The Neumann gap of a polyomino of 20 squares

· · · A · B ·
C D · E F G ·
H I J K L M ·
N O P Q · R S
· T · · · · ·

With ∂ψ/∂n = 0 on the boundary of these 20 unit squares, the continuum −∇² has λ₁ = 0. Bound λ₂. Where is its eigenfunction steepest?

Bounds are rounded outwards (lower ones down, upper ones up). Widths come from the printed bounds.

Let m be the mean of ψ on a square. Over adjacent pairs, Σ(m − m′)² ≤ ∫|∇ψ|², and the variance within the squares is at most ∫|∇ψ|²/π². Adding the variances between and within them gives 1/λ₂ ≤ 1/a + 1/π², where a is the gap of the squares' graph Laplacian.

Dropping CH, FL, GM, HN, IO and JP leaves a tree. Join every pair of squares by its path. By Cauchy–Schwarz, 20/a is at most the largest total length of the paths through one link.

link | smaller side | sizes | each side's summed distances to it | total length
KQ | NOPQT | 5, 15 | 9, 35 | 5×15 + 15×9 + 5×35 = 385
JK | CDHIJ | 5, 15 | 8, 36 | 5×15 + 15×8 + 5×36 = 375
EK | ABEFG | 5, 15 | 7, 37 | 5×15 + 15×7 + 5×37 = 365
PQ | NOPT | 4, 16 | 5, 50 | 4×16 + 16×5 + 4×50 = 344
IJ | CDHI | 4, 16 | 4, 51 | 4×16 + 16×4 + 4×51 = 332
KL | LMRS | 4, 16 | 6, 39 | 4×16 + 16×6 + 4×39 = 316
OP | NOT | 3, 17 | 2, 66 | 3×17 + 17×2 + 3×66 = 283
LM | MRS | 3, 17 | 3, 55 | 3×17 + 17×3 + 3×55 = 267
EF | BFG | 3, 17 | 3, 53 | 3×17 + 17×3 + 3×53 = 261
MR | RS | 2, 18 | 1, 72 | 2×18 + 18×1 + 2×72 = 198
FG | BG | 2, 18 | 1, 70 | 2×18 + 18×1 + 2×70 = 194
DI | CD | 2, 18 | 1, 68 | 2×18 + 18×1 + 2×68 = 190
RS | S | 1, 19 | 0, 90 | 19 + 90 = 109
BG | B | 1, 19 | 0, 88 | 19 + 88 = 107
CD | C | 1, 19 | 0, 86 | 19 + 86 = 105
NO | N | 1, 19 | 0, 84 | 19 + 84 = 103
OT | T | 1, 19 | 0, 84 | 19 + 84 = 103
HI | H | 1, 19 | 0, 70 | 19 + 70 = 89
AE | A | 1, 19 | 0, 58 | 19 + 58 = 77

So a ≥ 4/77 and λ₂ ≥ 0.0516. The full Laplacian has the diagonal (1, 1, 2, 2, 3, 3, 3, 3, 4, 3, 4, 3, 3, 2, 4, 3, 2, 2, 1, 1). With 0.108 taken off it, the pivots are 0.892, 0.892, 1.89, 1.36, 1.77, 2.33, 1.34, 2.16, 2.27, 2.45, 2.74, 1.69, 0.961, 1.20, 1.83, 1.27, −0.600, 2.06, 0.406, 0.015. Only Q's is negative, so a > 0.108 and λ₂ ≥ 0.106. From above, try a bilinear ψ with these corner values:

  ·   ·   ·  10  10  18  18   ·
−19 −18 −18   9  10  16  18   ·
−19 −18 −14   1   9  15  18   ·
−19 −17 −12  −5   4  17  21  23
−18 −17 −14  −5  −3  21  22  23
  · −16 −17   ·   ·   ·   ·   ·

Summed from A to T, ∫|∇ψ|² = (4 + 16 + 6 + 64 + 292 + 222 + 40 + 16 + 136 + 814 + 616 + 604 + 112 + 16 + 106 + 394 + 304 + 84 + 16 + 28)/6 = 1945/3, ∫ψ² = (3424 + 11032 + 12324 + 10432 + 2026 + 5736 + 10120 + 11998 + 8440 + 2416 + 490 + 4846 + 11398 + 11350 + 8152 + 3112 + 322 + 14802 + 17830 + 9226)/36 = 39869/9 and ∫ψ = 1. Without its mean, ψ gives λ₂ ≤ 0.147. On triangles of diameter h, Crouzeix–Raviart elements with Liu's correction, and conforming linear ones, give these lower and upper bounds:

h | edges | lower | upper | width/upper | time
1 | 135 | 0.117 | 0.149 | 21% | 10 ms
1/2 | 510 | 0.126 | 0.139 | 9.4% | 30 ms
1/4 | 1980 | 0.1297 | 0.1347 | 3.7% | 40 ms
1/8 | 7800 | 0.1311 | 0.1331 | 1.5% | 0.4 s (also bounding λ₃ to λ₆)

As the last mesh also gives λ₃ ≥ 0.430, the level is simple. An accurate trial state spends these percentages of its kinetic energy in each square, uncertified:

 ·  ·  · <1  · <1  ·
<1  2  ·  7  6  1  ·
<1  5 18 19 14  4  ·
<1  4  9  7  ·  2  1
 ·  1  ·  ·  ·  ·  ·

J, K and L take 51% of it, on 15% of the area.